Zero-range trimers of three nucleons of total spin and isospin 1/2

Three nucleons of total spin and isospin 1/2 are at rest in the continuum, with orbital angular momentum L = 0. Units are MeV and fm, with ħ²/2m = 20.74. The spin-singlet and spin-triplet pairs have zero-range s-wave forces, which act only while the third particle's wave number q is below Λ = 0.8. The scattering length is a₁ = −5, −10, −23.7, ∞, 20 or 6 for the first, with a₂ = 4.32. Enclose the trimers' energies E = −B.

Bounds and ranges are rounded outwards (lower ends down, upper ends up), with λ and each entry of Schur's maximum rounded up. Percentage excesses come from the printed bounds.

Counting levels. Below the dimer threshold, the number of levels under −B equals the number of eigenvalues above 1 of the Skorniakov–Ter-Martirosian kernel K(q, q′) on 0 < q < Λ (Birman–Schwinger). With k = ħ²/2m, a pair ij and its spectator l have kinetic energy κp² + νq², where κ = kᵢ + kⱼ and ν = kₗ + kᵢkⱼ/κ, and d(q) is the pair's inverse scattering amplitude. Passing a particle k from a pair κ to a pair κ′ contributes w/(π sin φ) times the Legendre function Q₀(z) = artanh(1/z), where sin φ = k/√(κκ′) and w counts the spin-weighted exchanges:
spin-singlet has κ = 41.48 and ν = 31.11, so d₁(q) = √(0.75q² + 0.02411B) − 1/a₁;
spin-triplet has κ = 41.48 and ν = 31.11, so d₂(q) = √(0.75q² + 0.02411B) − 1/a₂;
w = 1/2 and sin φ ≈ 0.5000 give K₁₁ ≈ 0.3183 Q₀[(41.48q² + 41.48q′² + B)/(41.48qq′)]/√(d₁(q) d₁(q′));
w = 3/2 and sin φ ≈ 0.5000 give K₁₂ ≈ 0.9549 Q₀[(41.48q² + 41.48q′² + B)/(41.48qq′)]/√(d₁(q) d₂(q′));
w = 1/2 and sin φ ≈ 0.5000 give K₂₂ ≈ 0.3183 Q₀[(41.48q² + 41.48q′² + B)/(41.48qq′)]/√(d₂(q) d₂(q′)).
K is symmetric. These decimals are rounded, and everything is calculated from the unrounded κ, ν and sin φ.

Scale invariance. At B = 1/a = 0 and without the cut-off, each block multiplies q^(is − 1/2) by 2w sinh(φs)/[s sin 2φ cosh(πs/2)]. At s = 0 these form the matrix [0.6046, 1.8138; 1.8138, 0.6046], whose top eigenvalue is at most λ = 2.419. It falls to 1 at s₀ ∈ [1.00623, 1.00624], so when every a is infinite there is an Efimov tower, with energy ratios tending to exp(2π/s₀) ≈ 515. Since Q₀ is positive and falls as B grows, Schur's test rules out levels below −B if d(q) ≥ λq√(ν/κ) for all q < Λ. Take a₁ = −23.7, where the threshold is at B ≈ 2.223. The worst q is Λ, so B ≤ max of κ(λΛ√(ν/κ) + 1/a)² − νΛ², that is of 90.9 and 132.

Sharper tests. A trace of K² or K⁴ below 1 also excludes levels. For two-sided bounds, K is interpolated at n Gauss points on each of about 5 panels (more at shallower depths). Analyticity bounds the error in the Hilbert–Schmidt norm by a δ ∝ 3⁻ⁿ, and no eigenvalue moves by more. For the lowest level:
test | B ≥ | B ≤ | its excess over the best lower bound | time
Schur's test | – | 132 | 4105% | <0.01 s
tr K² < 1 | – | 3.65 | 16% | 0.07 s
tr K⁴ < 1 | – | 3.19 | 1.6% | 0.07 s
n = 7, δ ≈ 0.055 | 2.6 | 3.5 | 11% | 0.1 s
n = 10, δ ≈ 0.0020 | 3.128 | 3.151 | 0.38% | 0.1 s
n = 14, δ ≈ 2.5×10⁻⁵ | 3.13903 | 3.13932 | 0.0046% | 0.1 s
n = 19, δ ≈ 1.0×10⁻⁷ | 3.139175 | 3.139179 | 0.00013% | 0.1 s
At that level K's largest eigenvalues in size are about 1.000, −0.463, 0.125, −0.056 and 0.015; all but the 1 are slack in the traces. The leading eigenvector is 42% spin-singlet and 58% spin-triplet. As the depth below threshold shrinks, the three highest eigenvalues rise (uncertified; the trace runs over all, unrounded):
depth | first | second | third | tr K²
90 | 0.0500 | 0.00021 | 1.1×10⁻⁶ | 0.003116
9 | 0.4171 | 0.0214 | 0.00122 | 0.2164
0.9 | 1.004 | 0.1258 | 0.0155 | 1.243
0.09 | 1.363 | 0.2118 | 0.0300 | 2.245
0.009 | 1.517 | 0.2479 | 0.0359 | 2.740
9×10⁻⁵ | 1.590 | 0.2647 | 0.0385 | 2.990

The spectrum, with n = 19 (14 for the last column) and up to five levels. Depths are measured from the threshold.
a₁ | threshold B | depths of the levels | any other is shallower than
−5 | 2.223 | [0.5042, 0.5043] | 0.0002
−10 | 2.223 | [0.7321, 0.7322] | 0.0002
−23.7 | 2.223 | [0.9165, 0.9166] | 0.0002
∞ | 2.223 | [1.084, 1.085] | 0.0002
20 | 2.223 | [1.329, 1.330] | 0.0002
6 | 2.223 | [2.172, 2.173] | 0.0002